A ground-state mean from energy bounds: the transverse-field Ising model on two triangles that share a side

Each site has a spin ½ with Pauli matrices X, Y, Z, and a string is a product of these. Enclose ⟨O⟩ in any ground state, for
  (a) H = −2Z₁Z₂ − 2Z₁Z₃ − 2Z₂Z₃ − 2Z₂Z₄ − 2Z₃Z₄ − 5X₁ − 5X₂ − 5X₃ − 5X₄
    O = Z₁Z₂ + Z₁Z₃ + Z₂Z₃ + Z₂Z₄ + Z₃Z₄
  (b) H = −2Z₁Z₂ − 2Z₁Z₃ − 2Z₂Z₃ − 2Z₂Z₄ − 2Z₃Z₄ − X₁ − X₂ − X₃ − X₄
    O = Z₂Z₃
  (c) H = Z₁Z₂ + Z₁Z₃ − 2Z₂Z₃ + Z₂Z₄ + Z₃Z₄ − 5X₁ − 3X₂ − 3X₃ − 5X₄
    O = Z₂Z₃

Bounds are rounded outwards (lower ones down, upper ones up). Percentages come from the rounded numbers as printed.

(a) For an upper bound, start from the state with X₁ = X₂ = X₃ = X₄ = 1. With c = cos θ and s = sin θ, U = exp(iθG/2) has U†PU = cP + i·sPG if P anticommutes with G. Apply U in turn for
  G = Z₃Y₄, c₁ = 40/41, s₁ = 9/41
  G = Y₂Z₃, c₂ = 40/41, s₂ = 9/41
  G = Y₁Z₃, c₃ = 40/41, s₃ = 9/41
  G = Y₂Z₄, c₄ = 40/41, s₄ = 9/41
Only products of the fixed strings have nonzero means in the starting state, so ⟨Z₁Z₂⟩ = s₂s₃c₄ + s₁c₂s₃s₄ = 162000/2825761, ⟨Z₁Z₃⟩ = s₃ = 9/41, ⟨Z₂Z₃⟩ = s₂c₄ + s₁c₂s₄ = 18000/68921, ⟨Z₂Z₄⟩ = s₁s₂c₄ + c₂s₄ = 18000/68921, ⟨Z₃Z₄⟩ = s₁ = 9/41, ⟨X₁⟩ = c₃ = 40/41, ⟨X₂⟩ = c₂c₄ − s₁s₂s₄ = 64871/68921, ⟨X₃⟩ = c₁c₂c₃ = 64000/68921, ⟨X₄⟩ = c₁c₄ = 1600/1681. This gives ⟨H⟩ = −2·(162000/2825761) − 2·(9/41) − 2·(18000/68921) − 2·(18000/68921) − 2·(9/41) − 5·(40/41) − 5·(64871/68921) − 5·(64000/68921) − 5·(1600/1681) ≤ −21.0236.

If K = H + λO has ⟨K⟩ ≥ L in every state, then in a ground state λ⟨O⟩ is at least L minus the trial energy.

For λ = 3/2, K = −(1/2)Z₁Z₂ − (1/2)Z₁Z₃ − (1/2)Z₂Z₃ − (1/2)Z₂Z₄ − (1/2)Z₃Z₄ − 5X₁ − 5X₂ − 5X₃ − 5X₄. On any set of mutually anticommuting strings P, Σ⟨P⟩² ≤ 1, because the operator Σ⟨P⟩P has the mean Σ⟨P⟩² and squares to that same number. These inequalities can be added with weights. The weighted sets
  2 × {Z₁Z₂, X₁}
  1 × {Z₁Z₃, X₁}
  2 × {Z₁Z₃, X₃}
  2 × {Z₂Z₃, X₂}
  1 × {Z₂Z₄, X₂}
  2 × {Z₂Z₄, X₄}
  1 × {Z₃Z₄, X₃}
  1 × {Z₃Z₄, X₄}
add up to 2⟨Z₁Z₂⟩² + 3⟨Z₁Z₃⟩² + 2⟨Z₂Z₃⟩² + 3⟨Z₂Z₄⟩² + 2⟨Z₃Z₄⟩² + 3⟨X₁⟩² + 3⟨X₂⟩² + 3⟨X₃⟩² + 3⟨X₄⟩² ≤ 12. By Cauchy–Schwarz, with each squared coupling divided by its coefficient in that sum,
  ⟨K⟩² ≤ 12·((1/4)/2 + (1/4)/3 + (1/4)/2 + (1/4)/3 + (1/4)/2 + 25/3 + 25/3 + 25/3 + 25/3) = 813/2,
so ⟨O⟩ ≥ (−√(813/2) + 21.0236)/(3/2) ≥ 0.574.

For λ = −2, K = −4Z₁Z₂ − 4Z₁Z₃ − 4Z₂Z₃ − 4Z₂Z₄ − 4Z₃Z₄ − 5X₁ − 5X₂ − 5X₃ − 5X₄. The weighted sets
  4 × {Z₁Z₂, X₁}
  1 × {Z₁Z₃, X₁}
  3 × {Z₁Z₃, X₃}
  4 × {Z₂Z₃, X₂}
  1 × {Z₂Z₄, X₂}
  3 × {Z₂Z₄, X₄}
  2 × {Z₃Z₄, X₃}
  2 × {Z₃Z₄, X₄}
add up to 4⟨Z₁Z₂⟩² + 4⟨Z₁Z₃⟩² + 4⟨Z₂Z₃⟩² + 4⟨Z₂Z₄⟩² + 4⟨Z₃Z₄⟩² + 5⟨X₁⟩² + 5⟨X₂⟩² + 5⟨X₃⟩² + 5⟨X₄⟩² ≤ 20. By Cauchy–Schwarz,
  ⟨K⟩² ≤ 20·(16/4 + 16/4 + 16/4 + 16/4 + 16/4 + 25/5 + 25/5 + 25/5 + 25/5) = 800,
so ⟨O⟩ ≤ (√800 − 21.0236)/2 ≤ 3.631.

Hence 0.574 ≤ ⟨O⟩ ≤ 3.631, which is 31% of [−5, 5]. Numerically (uncertified) ⟨O⟩ ≈ 1.454.

(b) For an upper bound, take these blocks side by side (unnormalized, with Z = 1 on ↑):
  |↑↓⟩ + |↓↑⟩ + 7|↓↓⟩ on sites 1 and 3, with ⟨X₁⟩ = ⟨X₃⟩ = 14/51, ⟨Z₁⟩ = ⟨Z₃⟩ = −49/51, ⟨Z₁Z₃⟩ = 47/51
  |↑↓⟩ + |↓↑⟩ + 7|↓↓⟩ on sites 2 and 4, with ⟨X₂⟩ = ⟨X₄⟩ = 14/51, ⟨Z₂⟩ = ⟨Z₄⟩ = −49/51, ⟨Z₂Z₄⟩ = 47/51
A term's mean is the product of its parts' means in the blocks. This gives ⟨H⟩ = −2·(−49/51)·(−49/51) − 2·(47/51) − 2·(−49/51)·(−49/51) − 2·(47/51) − 2·(−49/51)·(−49/51) − 14/51 − 14/51 − 14/51 − 14/51 = −8950/867 ≤ −10.3229.

For λ = 2, K = −2Z₁Z₂ − 2Z₁Z₃ − 2Z₂Z₄ − 2Z₃Z₄ − X₁ − X₂ − X₃ − X₄. The weighted sets
  1 × {Z₁Z₂, X₂}
  1 × {Z₁Z₃, X₁}
  1 × {Z₂Z₄, X₄}
  1 × {Z₃Z₄, X₃}
add up to ⟨Z₁Z₂⟩² + ⟨Z₁Z₃⟩² + ⟨Z₂Z₄⟩² + ⟨Z₃Z₄⟩² + ⟨X₁⟩² + ⟨X₂⟩² + ⟨X₃⟩² + ⟨X₄⟩² ≤ 4. By Cauchy–Schwarz,
  ⟨K⟩² ≤ 4·(4 + 4 + 4 + 4 + 1 + 1 + 1 + 1) = 80,
so ⟨O⟩ ≥ (−√80 + 10.3229)/2 ≥ 0.689.

From above we keep the trivial ⟨O⟩ ≤ 1.

Hence 0.689 ≤ ⟨O⟩ ≤ 1.000, which is 16% of [−1, 1]. Numerically ⟨O⟩ ≈ 0.966.

(c) For an upper bound, take these blocks side by side:
  4|↑↑↑⟩ + 3|↑↑↓⟩ + 3|↑↓↑⟩ + 5|↑↓↓⟩ + 5|↓↑↑⟩ + 3|↓↑↓⟩ + 3|↓↓↑⟩ + 4|↓↓↓⟩ on sites 1, 2 and 3, with ⟨X₁⟩ = 58/59, ⟨X₂⟩ = ⟨X₃⟩ = 54/59, ⟨Z₂⟩ = ⟨Z₃⟩ = 0, ⟨Z₁Z₂⟩ = ⟨Z₁Z₃⟩ = −9/59, ⟨Z₂Z₃⟩ = 23/59
  |↑⟩ + |↓⟩ on site 4, with ⟨X₄⟩ = 1, ⟨Z₄⟩ = 0
This gives ⟨H⟩ = −9/59 − 9/59 − 2·(23/59) − 5·(58/59) − 3·(54/59) − 3·(54/59) − 5 = −973/59 ≤ −16.4915.

For λ = 2, K = Z₁Z₂ + Z₁Z₃ + Z₂Z₄ + Z₃Z₄ − 5X₁ − 3X₂ − 3X₃ − 5X₄. The weighted sets
  1 × {Z₁Z₂, X₁}
  3 × {Z₁Z₂, X₂}
  4 × {Z₁Z₃, X₁}
  4 × {Z₂Z₄, X₄}
  3 × {Z₃Z₄, X₃}
  1 × {Z₃Z₄, X₄}
add up to 4⟨Z₁Z₂⟩² + 4⟨Z₁Z₃⟩² + 4⟨Z₂Z₄⟩² + 4⟨Z₃Z₄⟩² + 5⟨X₁⟩² + 3⟨X₂⟩² + 3⟨X₃⟩² + 5⟨X₄⟩² ≤ 16. By Cauchy–Schwarz,
  ⟨K⟩² ≤ 16·(1/4 + 1/4 + 1/4 + 1/4 + 25/5 + 9/3 + 9/3 + 25/5) = 272,
so ⟨O⟩ ≥ (−√272 + 16.4915)/2 ≥ −0.001.

For λ = −4, K = Z₁Z₂ + Z₁Z₃ − 6Z₂Z₃ + Z₂Z₄ + Z₃Z₄ − 5X₁ − 3X₂ − 3X₃ − 5X₄. The weighted sets
  2 × {Z₁Z₂, X₁}
  2 × {Z₁Z₃, X₁}
  3 × {Z₂Z₃, X₂}
  3 × {Z₂Z₃, X₃}
  2 × {Z₂Z₄, X₄}
  2 × {Z₃Z₄, X₄}
add up to 2⟨Z₁Z₂⟩² + 2⟨Z₁Z₃⟩² + 6⟨Z₂Z₃⟩² + 2⟨Z₂Z₄⟩² + 2⟨Z₃Z₄⟩² + 4⟨X₁⟩² + 3⟨X₂⟩² + 3⟨X₃⟩² + 4⟨X₄⟩² ≤ 14. By Cauchy–Schwarz,
  ⟨K⟩² ≤ 14·(1/2 + 1/2 + 36/6 + 1/2 + 1/2 + 25/4 + 9/3 + 9/3 + 25/4) = 371,
so ⟨O⟩ ≤ (√371 − 16.4915)/4 ≤ 0.693.

Hence −0.001 ≤ ⟨O⟩ ≤ 0.693, which is 35% of [−1, 1]. Numerically ⟨O⟩ ≈ 0.372.